Energy bounds for the spin-1 Heisenberg chain with random bonds

An infinite chain has spins Sₙ of length 1 (ħ = 1). A bond of type A adds Sₙ·Sₙ₊₁ to H, and one of type B adds −0.5 Sₙ·Sₙ₊₁. Each site adds 0.5 (Sᶻₙ)². Each bond is independently A with probability 1/2. Bound the ground-state energy per site, e.

Bounds are rounded outwards (lower ones down, upper ones up). Gaps and percentages come from the printed numbers.

Share each term equally among the windows of three spins that hold it. H is the sum of the windows' operators, so e is at least the mean of their lowest levels.

bonds | frequency | operator | lowest level
AA | 1/4 | 0.5 S₁·S₂ + 0.5 S₂·S₃ + (1/6) (Sᶻ₁)² + (1/6) (Sᶻ₂)² + (1/6) (Sᶻ₃)² | −1.2678
AB | 1/4 | 0.5 S₁·S₂ − 0.25 S₂·S₃ + (1/6) (Sᶻ₁)² + (1/6) (Sᶻ₂)² + (1/6) (Sᶻ₃)² | −0.8994
BA | 1/4 | −0.25 S₁·S₂ + 0.5 S₂·S₃ + (1/6) (Sᶻ₁)² + (1/6) (Sᶻ₂)² + (1/6) (Sᶻ₃)² | −0.8994
BB | 1/4 | −0.25 S₁·S₂ − 0.25 S₂·S₃ + (1/6) (Sᶻ₁)² + (1/6) (Sᶻ₂)² + (1/6) (Sᶻ₃)² | −0.3393

So e ≥ −0.8515.

From above, cut the chain into blocks in symmetrized ground states, so that cut bonds average to zero. For example, open blocks have ground energies −1.414 for A, −0.281 for B, −3.485 for AAA, −2.573 for AAB, −2.972 for ABA, −1.893 for ABB, −1.827 for BAB and −0.865 for BBB. Cuts chosen from left to right, each after seeing the bonds of the longest allowed block and the next bond, give e ≤ −0.502 for blocks of up to 2 spins, −0.633 for 4, −0.672 for 6 and −0.688 for 8.

In the optimized lower bounds below, each window may pass to the next any operator on their common spins, which can beat the shares printed above. A gap is the distance to −0.688, as a fraction of that bound's depth below the infinite-temperature energy of 1/3.

spins | words | equal shares | gap | optimized | gap | time
3 | 4 | −0.8515 | 16% | −0.811 | 12% | 0.4 s
4 | 8 | −0.817 | 13% | −0.770 | 8.0% | 2 s

Hence −0.770 ≤ e ≤ −0.688. The lower bound comes from the optimized windows of four spins in this table, by a separate certificate that is not printed. As an uncertified estimate, a matrix-product state on a typical sample of 1500 bonds has −0.724 per site, which suggests that roughly 44% of this gap is the upper bound's.